Three electrons in a double well, in one dimension

Three electrons (ħ = m = 1) move in the continuum on the whole line, in the potential v(x) = −6.5 exp(−(x + 1.5)²) − 6 exp(−(x − 1.5)²). They have the softened Coulomb repulsion w(r) = 2/√(r² + 1). E is the lowest doublet, and E′ the lowest quartet.

Bounds, including those on v, orbital energies and Onsager's cost, are rounded outwards (lower ones down, upper ones up). Gaps and the percentage recovered come from the printed numbers.

Cutting the line at ±8 with Neumann conditions can only lower E, and v ≥ −0.001 outside. With one, two or three electrons out there, their repulsion dropped and the rest bounded as below, the energy is at least −8.710 − 0.001 = −8.711, −4.895 − 2 × 0.001 = −4.897 or −3 × 0.001 = −0.003. So a lower bound for |x| < 8 holds on the whole line, up to −8.711.

Inside the cuts, orbitals 1 to 5 have energies of at least −4.895, −4.466, −2.215, −1.788, −0.469. Dropping w gives E ≥ −2 × 4.895 − 4.466 = −14.256.

Onsager: w is positive definite, so the three electrons with countercharges 1.6 and 1.2 at −1.5 and 1.5 have energy ≥ 0, self-terms included. In place of their repulsion, v gains 1.6w(|x + 1.5|) + 1.2w(|x − 1.5|), at a cost of ½(3 + 1.6² + 1.2²)w(0) + 1.92w(3) ≤ 8.215. The new levels inside the cuts give E ≥ −2 × 1.220 − 1.149 − 8.215 = −11.804, recovering 80% of w's effect (about 3.07).

A preliminary trial state gives E ≤ −11.19. Bazley's inequality w ≥ P[P(w + c)⁻¹P]⁻¹P − c holds for any projection P and shift c > 0. If P keeps the orbital products with energy under the cutoff −11.19 + 3c, all others stay at or above −11.19, and a finite matrix gives the bound. Projected singly, the pairs in the orbitals (1,1,2), even or odd under exchange, would trade means for harmonic means:
pair | number | ⟨w⟩ | 1/⟨1/(w + 0.5)⟩ − 0.5
(1,1) even | 1 | 1.775 | 1.745
(1,2) odd | 1.5 | 0.659 − 0.002 ≈ 0.657 | 0.643
(1,2) even | 0.5 | 0.659 + 0.002 ≈ 0.661 | 0.645
First order is about −14.256 + 1.775 + 1.5 × 0.657 + 0.5 × 0.661 ≈ −11.165. The cutoff −9.69 keeps 15 doublets and gives −11.206. The best trial state's main configurations in the first eight orbitals have these uncertified weights.
orbitals | energy | in that matrix's lowest state | in the best trial state
(1,1,2) | −2 × 4.895 − 4.466 = −14.256 | 0.9928 | 0.9915
(1,1,4) | −2 × 4.895 − 1.788 = −11.578 | 0.0031 | 0.0032
(1,1,3) | −2 × 4.895 − 2.215 = −12.005 | 0.0014 | 0.0014
(1,2,3) | −4.895 − 4.466 − 2.215 = −11.576 | 0.0015 | 0.0014
(1,2,5) | −4.895 − 4.466 − 0.469 = −9.830 | 0.0005 | 0.0007
(1,2,4) | −4.895 − 4.466 − 1.788 = −11.149 | 0.0006 | 0.0005
(2,3,3) | −4.466 − 2 × 2.215 = −8.896 | left out | 0.0005
all others | – | 0.0001 | 0.0008

Rayleigh–Ritz with walls at ±8 gives upper bounds, and gaps are relative to w's effect, 3.07.
c | cutoff | Neumann states | lower | upper | gap | time
0.5 | −9.69 | 15 | −11.206 | −11.184 | 0.72% | 30 ms
1 | −8.19 | 45 | −11.1946 | −11.1897 | 0.16% | 30 ms
2 | −5.19 | 145 | −11.1920 | −11.1906 | 0.046% | 50 ms
3 | −2.19 | 433 | −11.19129 | −11.19095 | 0.011% | 0.12 s
With fewer states, Neumann cuts at ±2 give −12.905 inside but only −15.615 outside, and walls there give −8.235. Neumann cuts at ±3 give −11.243 inside and −9.424 outside, and walls there give −11.143. Altogether −11.19129 ≤ E ≤ −11.19095.

The same method encloses the other state.
state | bound without w (inside the cuts) | main orbitals and weight | lower | upper | minus E
lowest quartet | −11.576 | (1,2,3), 98% | −8.826079 | −8.826017 | [2.364871, 2.365273]

Other repulsions give:
w | E | E′ − E
0.2/√(r² + 1) | [−13.94516, −13.94514] | [2.64997, 2.65002]
0.5/√(r² + 1) | [−13.48313, −13.48304] | [2.60422, 2.60442]
1/√(r² + 1) | [−12.71582, −12.71561] | [2.52644, 2.52689]
3/√(r² + 1) | [−9.68030, −9.67995] | [1.27995, 2.20030]